Rydberg blockade on a 21-site patch of the kagome lattice, at detuning Δ = 3

21 atoms sit on a triangular grid of spacing 1 (dots are empty):
 .   .   .   .   .   .   1   .
   .   .   2   3   4   5   6
 .   .   .   7   .   8   .   9
   .   .  10  11  12   .   .
13   .  14   .  15   .   .   .
  16  17  18  19  20   .   .
 .  21   .   .   .   .   .   .
A radius of 2.3 blockades 78 pairs. No such pair may be doubly excited. In units of half the Rabi frequency, H = −Σ σˣᵢ − Δk on the allowed configurations, where k counts excited atoms and Δ = 3. Bound the lowest energy E₀.

Bounds, including those on Hψ/ψ, ⟨k⟩ and the cliques' levels, are rounded outwards (lower ones down, upper ones up). Widths come from the printed bounds.

Keeping the blockade only inside the cliques {1,5,6,8,9}, {2,3,4,7}, {10,11,14,15,18,19}, {12,20}, {13,16,17,21} enlarges the space, which can only lower the energy. Each clique is then a superatom whose drive grows as √size, with lowest level −(3 + √(9 + 4×6))/2 > −4.373, −(3 + √(9 + 4×5))/2 > −4.193, −(3 + √(9 + 4×4))/2 = −4 and −(3 + √(9 + 4×2))/2 > −3.562, so E₀ ≥ −4.373 − 4.193 − 2×4 − 3.562 = −20.128.

Off-diagonal elements are ≤ 0, so E₀ ≥ min Hψ/ψ for any ψ > 0 (Barta). The N(k) configurations with k excitations leave at most F(k) atoms free to be excited. Take ψ = 0.96ᵏ. Then Hψ/ψ (last column) is lowest for an excited set that leaves the most free:
k | N | such a set | its free atoms | F | −k/0.96 − 3k − 0.96F ≥
0 | 1 | {} | {1…21} | 21 | −20.16
1 | 21 | {9} | {2,3,4,7,10…21} | 16 | −19.41
2 | 132 | {9,13} | {2,3,4,7,10,11,12,15,18,19,20} | 11 | −18.65
3 | 288 | {1,2,12} | {13,14,16,17,18,21} | 6 | −17.89
4 | 189 | {2,12,13,18} | {1,6,9} | 3 | −19.05
5 | 6 | {1,2,12,13,18} | {} | 0 | −20.21
So this ψ gives E₀ ≥ −20.21. From above, ψ = 16ᵏ weights the rows by N×256ᵏ, mostly k = 4 (10.9%) and k = 5 (89.0%). The unrounded weights give ⟨k⟩ ≥ 4.889, so E₀ ≤ −(3 + 2/16)⟨k⟩ ≤ −15.27.

Now let ψ be any function of k. Barta gives E₀ ≥ −19.08 if every ratio r(k) = ψ(k+1)/ψ(k) has F(k)r(k) ≤ 19.08 − 3k − k/r(k−1). Rounding each down:
  r(0) = 19.08/21 → 0.908
  r(1) = (19.08 − 3 − 1/0.908)/16 → 0.936
  r(2) = (19.08 − 6 − 2/0.936)/11 → 0.994
  r(3) = (19.08 − 9 − 3/0.994)/6 → 1.176
  r(4) = (19.08 − 12 − 4/1.176)/3 → 1.226
and finally 19.08 − 15 − 5/1.226 ≈ 0.0017 ≥ 0. This is a tridiagonal eigenproblem with squared off-diagonals (k+1)F(k) = 21, 32, 33, 24, 15. Rayleigh's upper bound replaces F(k) by its mean (k+1)N(k+1)/N(k), giving 21, 2²×132/21 ≈ 25.1, 3²×288/132 ≈ 19.6, 4²×189/288 ≈ 10.5, 5²×6/189 ≈ 0.794.

Or each excited atom brings its own factor:
atoms | neighbours | factor | true occupation ≈
9, 13 | 9: {1,5,6,8} | 1.35 | 0.59
1, 6, 16, 21 | 1: {4,5,6,8,9} | 1.02 | 0.14
2, 20 | 2: {3,4,7,10,11} | 1.4 | 0.45
5, 17 | 5: {1,3,4,6,8,9,12} | 0.52 | 0.002
3, 19 | 3: {2,4,5,7,8,10,11,12} | 0.5 | 0.002
4, 18 | 4: {1,2,3,5,6,7,8,11,12} | 1.35 | 0.45
7, 15 | 7: {2,3,4,8,10,11,12,14,15} | 0.5 | 0.002
8, 14 | 8: {1,3…7,9,11,12,15} | 0.36 | 0.001
10, 12 | 10: {2,3,7,11,12,14,15,17,18,19} | 1.35 | 0.44
11 | 11: {2,3,4,7,8,10,12,14,15,18,19,20} | 0.16 | 0.0001
Of the 637 configurations, none is worse than the first of these three:
  {5,11,17} excited, none free: −9 − 2/0.52 − 1/0.16 ≥ −19.097
  {2,8,14,20} excited, none free: −12 − 2/1.4 − 2/0.36 ≥ −18.985
  {1,2,12,13,18} excited, none free: −15 − 1/1.02 − 1/1.4 − 3/1.35 ≥ −18.917
So E₀ ≥ −19.097, against −20.21 with one factor.

Barta's and Rayleigh's bounds, each optimized separately, with parameters counted after symmetry and widths relative to the 2.0449 that driving provably gains below −15:
  ψ(k), from the two tridiagonal eigenvalues (5 parameters): [−19.0776, −15.7025], 165%
  a factor per excited atom (10 parameters, 0.1 s): [−18.9150, −16.7074], 108%
  × a function of k (14 parameters): [−18.1459, −16.7219], 70%
  × a factor per free atom (23 parameters, 0.2 s): [−17.2939, −16.9971], 15%
  × pair factors at distance 2 in the blockade graph (55 parameters, 0.6 s): [−17.1681, −17.0087], 7.8%
  eigenvector (all 637 configurations): [−17.0450, −17.0449]

Eigenvectors also give E₀ ≥ −15.9515 at Δ = 2.75 and −18.1617 at 3.25. By concavity in Δ, the ground state's ⟨k⟩ lies between 4(17.0449 − 15.9515) = 4.3736 and 4(18.1617 − 17.0449) = 4.4672. So a measurement finds one of the 6 maximum independent sets with probability ≥ ⟨k⟩ − 4 ≥ 0.3736 (numerically 0.55).